The best shape of cluster for the Kondo lattice model on the simple cubic lattice at n = 7/8

Spin-½ electrons move on an infinite three-dimensional lattice. Each site i also has a localized spin ½, labelled i′. The bond vectors, in the lattice basis, are (1,0,0), (0,1,0), (0,0,1). Each site has six bonds.

  H = −Σ_bonds t T_ij + Σ_sites J_K S_i·S_i′,

with T_ij = Σ_σ (c†_iσ c_jσ + h.c.), n_i = n_i↑ + n_i↓ and S_i the spin at i. Here t = 1 and J_K = −2. There are n = 7/8 electrons per site, and e is the ground-state energy per site.

Which of these clusters of four sites gives the highest lower bound on e? Sites are named by position, so 100 is the site at (1,0,0).
  (a) 000 001 010 101
  (b) 000 001 010 100
  (c) 000 001 010 011

Bounds are rounded outwards (lower ones down, upper ones up). Gaps come from the printed numbers.

Averaging a ground state over the lattice's symmetries keeps its energy and gives equivalent terms equal means. So if a cluster operator h has the same total coefficient, for each type of term, as one cell of H − μ Σ n_i, then e − 0.875μ = ⟨h⟩, which is at least the lowest level λ of h over all sectors of particle number and Sᶻ. Each bound has its own best μ, and a cluster's means refer to a mixture of the lowest states of h with the right density. A cell has three bonds, so with the sites numbered as listed, equal weights are:
cluster | bonds | shape | weight of a bond | of a site
(a) | 12 13 24 | path | 1 | 1/4
(b) | 12 13 14 | star | 1 | 1/4
(c) | 12 13 24 34 | 4-ring | 3/4 | 1/4

Upper bounds come from trial states. Uncorrelated sites, filled at random so as to minimize just the on-site terms, have energy −0.4375. A Fermi sea among frozen local spins (hardly any net spin) gives e ≤ −2.0421. Separate rods holding 1/2 of the bonds, in matrix-product states of bond dimension 50, give e ≤ −1.5092. A gap is the distance from a lower bound to −2.0421, relative to the energy −0.4375 + 2.0421 = 1.6046 gained over the uncorrelated sites.

Each bound is at its best μ. N lists the particle numbers in one optimal mixture, with uncertified probabilities.
cluster | equal weights | optimized weights | gap | N | seconds
(a) | −4.2664 | −4.1146 | 129% | 3 (0.50), 4 (0.50) | 0.2
(b) | −3.6719 | −3.5186 | 92% | 2 (0.20), 3 (0.34), 4 (0.28), 5 (0.14), 6 (0.04) | 0.2
(c) | −3.2131 | −3.2131 | 73% | 2 (0.25), 4 (0.75) | 0.1

Cluster (c) is best either way. Here a cluster with more bonds always gives the better optimized bound. Reweighting helps (b) most, by 0.1533.

The weights of (a), at μ = −1.9, round to
  h = −1.41 T_12 − 1.59(T_13 + T_24)/2 − 1.95(S_1·S_1′ + S_2·S_2′)/2 − 0.05(S_3·S_3′ + S_4·S_4′)/2 + 1.32(n_1 + n_2)/2 + 0.58(n_3 + n_4)/2.
With 0, 1, 2, … electrons the lowest levels are about 0.00, −1.37, −2.433, −2.451, −2.453, −1.76, −1.03, 1.21, 3.80. The proved minimum gives e ≥ −2.4533 − 1.9 × 0.875 = −4.1158. A separate certificate, not shown, has less rounded coefficients, and its own minimum over all particle numbers gives −4.1146.

The weights of (b), at μ = −0.47, round to
  h = −3(T_12 + T_13 + T_14)/3 − 2 S_1·S_1′ + 0.47 n_1.
The levels are about 0.00, −1.75, −3.107, −3.107, −3.107, −3.107, −3.107, −1.34, 0.94. The proved minimum gives e ≥ −3.1073 − 0.47 × 0.875 ≥ −3.5186.

For (c) the weights, at μ = −0.436, round to
  h = −3(T_12 + T_13 + T_24 + T_34)/4 − 2(S_1·S_1′ + S_2·S_2′ + S_3·S_3′ + S_4·S_4′)/4 + 0.436(n_1 + n_2 + n_3 + n_4)/4.
The levels are about 0.00, −1.52, −2.832, −2.828, −2.832, −2.61, −2.40, −0.86, 0.87. The proved minimum gives e ≥ −2.8316 − 0.436 × 0.875 = −3.2131.

The gap 1.1710 of (c) splits among the terms of H by the difference of their uncertified means:
term | coefficient per site | mean in the bound | in the best trial state | part of the gap
T_ij | −3 | 0.993 | 0.638 | 1.065
S_i·S_i′ | −2 | 0.117 | 0.064 | 0.106

Two shapes can share H, each adding its own λ. Pairing (c) with (a) or (b) gains nothing at this precision.

Result: −3.2131 ≤ e ≤ −2.0421, a gap of 73%. The lower bound comes from cluster (c), as worked above.

With J_K tripled, the optimized bounds become (a) −4.4792, (b) −3.9422 and (c) −3.7429, so the lead is unchanged.